Pairing of 17 active electrons in levels of a periodic 6×6 tight-binding lattice: quasi-spin bounds

Above one frozen level, the model keeps seven levels at ε = 0, 1, 2, 3, 4, 5, 6 (in model units), with room for 4, 4, 4, 10, 4, 4, 4 time-reversed pairs. Of the 17 electrons, one in level 5 stays unpaired (seniority 1), and its fixed energy 4 is left out. With p_j pairs in level j, and S₊ = Σ S_j₊ creating a pair in any state,
H = 2 p₂ + 4 p₃ + 6 p₄ + 8 p₅ + 10 p₆ + 12 p₇ − G S₊S₋, G = 0.5.
Bound the lowest energy E in this sector.

Bounds are rounded outwards (lower ones down, upper ones up), and the terms that go into them to the safe side. Gaps come from the printed numbers, unless stated otherwise.

Blocking leaves Ω = 4, 4, 4, 10, 3, 4, 4 places for 8 pairs. The levels are quasi-spins 2, 2, 2, 5, 3/2, 2, 2, with S_j₊S_j₋ = p_j(Ω_j − p_j + 1). The Fermi sea p = (4, 4, 0, 0, 0, 0, 0) gives E ≤ 8 − 0.5·(4·1 + 4·1) = 4. The total quasi-spin is ≤ 33/2, so its Casimir gives S₊S₋ ≤ 8·26 = 208 and E ≥ 8 − 0.5·208 = −96. The state φ that attains 208 fills each level to 8/33, and has energy (8/33)·196 − 104 ≤ −56.4.

Pair vibrations (RPA). Close the lowest two levels, with eight pairs and energy 8. Let b = S_j₋/√Ω_j above and S_j₊/√Ω_j below. Then b†b is at most the number of excitations and [b, b†] ≤ 1, so Bogoliubov's sum of squares for true bosons, if stable, still bounds H from below. Give the bosons the coupling 0.07, and bound the other 0.43 of G by the Casimir. The modes solve
4/z + 4/(z − 2) + 4/(4 − z) + 10/(6 − z) + 3/(8 − z) + 4/(10 − z) + 4/(12 − z) = 1/0.07.
At z = 2.9 the left side is at most 1.380 + 4.445 + 3.637 + 3.226 + 0.589 + 0.564 + 0.440 < 1/0.07, so this chemical potential is stable, and the roots below that are ≤ 0.32 and 2.9. Their shifts from the closed levels give the zero-point energy, so E ≥ 8 − (0.32 − 0) − (2.9 − 2) − 0.43·208 ≥ −82.7.

Cauchy–Schwarz. With weights w = 0.15, 0.13, 0.13, 0.26, 0.1, 0.12, 0.11 of sum 1, S₊S₋ ≤ Σ S_j₊S_j₋/w_j, so H ≥ Σ f_j(p_j) with convex f_j:
f₁ = −(0.5/0.15) p(5 − p), increments −13.3, −6.7, 0, 6.7
f₂ = 2 p − (0.5/0.13) p(5 − p), increments −13.4, −5.7, 2.0, 9.7
f₃ = 4 p − (0.5/0.13) p(5 − p), increments −11.4, −3.7, 4.0, 11.7
f₄ = 6 p − (0.5/0.26) p(11 − p), increments −13.2, −9.4, −5.5, −1.7, …, 21.4
f₅ = 8 p − (0.5/0.1) p(4 − p), increments −7.0, 3.0, 13.0
f₆ = 10 p − (0.5/0.12) p(5 − p), increments −6.7, 1.7, 10.0, 18.3
f₇ = 12 p − (0.5/0.11) p(5 − p), increments −6.2, 2.9, 12.0, 21.1
The 8 smallest increments end at −6.7 (next: −6.2) and give p = (2, 1, 1, 2, 1, 1, 0), so E ≥ −20 − 13.39 − 11.39 − 22.62 − 7 − 6.67 + 0 ≥ −81.1.

Two-level pieces. Write H as a sum of six pieces, each with one step of the spectrum and a share of G, so that E is at least the sum of their minima. With q pairs above level k, a piece is tridiagonal in q, for two quasi-spins that Perron–Frobenius makes maximal.
k | piece | quasi-spins | q | lowest ≥
1 | 2 q − 0.09 S₊S₋ | 2, 29/2 | 4 to 8 | −5.80
2 | 2 q − 0.11 S₊S₋ | 4, 25/2 | 0 to 8 | −12.21
3 | 2 q − 0.105 S₊S₋ | 6, 21/2 | 0 to 8 | −13.44
4 | 2 q − 0.09 S₊S₋ | 11, 11/2 | 0 to 8 | −15.00
5 | 2 q − 0.07 S₊S₋ | 25/2, 4 | 0 to 8 | −12.19
6 | 2 q − 0.035 S₊S₋ | 29/2, 2 | 0 to 4 | −6.51
Piece 1 has diagonal (−1.72, −1.79, −1.5, −0.85, 0.16) and off-diagonal −0.09·(√500, √864, √966, √704). Shifted by 5.80, its pivots are 4.08, 3.02, 1.98, 0.999, 0.25 > 0.
Piece 6 has diagonal (−6.16, −3.775, −1.25, 1.415, 4.22) and off-diagonal −0.035·(√704, √966, √864, √500). Shifted by 6.51, its pivots are 0.350, 0.271, 0.893, 6.74, 11 > 0.
Summing all six, E ≥ −65.15.

Barta. No off-diagonal element of H is positive, so E is at least the least local energy Hψ/ψ of any ψ > 0. With the amplitude Π x_j^p_j on each placement of the 8 pairs, Hψ/ψ = Σ 2ε_j p_j − G[8 + (Σ p_j/x_j)(Σ (Ω_j − p_j) x_j)]. For x = 1, 0.867, 0.747, 0.662, 0.593, 0.538, 0.492, the five lowest of the 2,373 fillings p and the highest are
(0, 0, 0, 8, 0, 0, 0): 48 − 0.5·(8 + 12.085·17.679) ≥ −62.83
(0, 0, 4, 4, 0, 0, 0): 40 − 0.5·(8 + 11.3971·17.339) ≥ −62.81
(0, 0, 0, 7, 1, 0, 0): 50 − 0.5·(8 + 12.2604·17.748) ≥ −62.80
(0, 0, 1, 7, 0, 0, 0): 46 − 0.5·(8 + 11.913·17.594) ≥ −62.80
(0, 0, 3, 5, 0, 0, 0): 42 − 0.5·(8 + 11.569·17.424) ≥ −62.79
(4, 0, 0, 0, 0, 0, 4): 48 − 0.5·(8 + 12.1301·17.007) ≥ −59.15
So E ≥ −62.83.

The projected BCS state (S₁₊ + 0.87 S₂₊ + 0.76 S₃₊ + 0.67 S₄₊ + 0.6 S₅₊ + 0.54 S₆₊ + 0.48 S₇₊)⁸|blocked⟩/8! has a squared norm of about 57298, the t⁸ coefficient of (1 + t)⁴ (1 + 0.7569 t)⁴ (1 + 0.5776 t)⁴ (1 + 0.4489 t)¹⁰ (1 + 0.36 t)³ (1 + 0.2916 t)⁴ (1 + 0.2304 t)⁴. It has ⟨p⟩ ≈ 1.60, 1.33, 1.10, 2.26, 0.565, 0.630, 0.513 and, from unrounded values, Σ 2ε_j⟨p_j⟩ ≤ 37.5786 and ⟨S₊S₋⟩ ≥ 198.1674, so E ≤ 37.5786 − 0.5·198.1674 ≤ −61.505. Barta's least and greatest local energies Hψ/ψ for a converged ψ > 0 (2,373 components, 0.1 s) give −61.509 ≤ E ≤ −61.508, with ⟨p⟩ ≈ 1.60, 1.33, 1.10, 2.26, 0.560, 0.621, 0.521. That upper bound is a gain of 65.508 on the sea, of which this projected state misses 0.0046%.

The column G = 0.5 gives the gap from each lower bound above to −61.508, as a share of that gain. The other two use their own gains, and retuned, unrounded bounds.
method | G = 0.125 | G = 0.5 | G = 2 | time
Casimir | 674% | 53% | 11% | <1 ms
bosons | 261% | 32% | 6.9% | 0.2 s
Cauchy–Schwarz | 110% | 30% | 26% | 0.1 s
two-level pieces | 139% | 5.6% | 0.28% | 0.1 s
Barta | 83% | 2.0% | 0.090% | 60 ms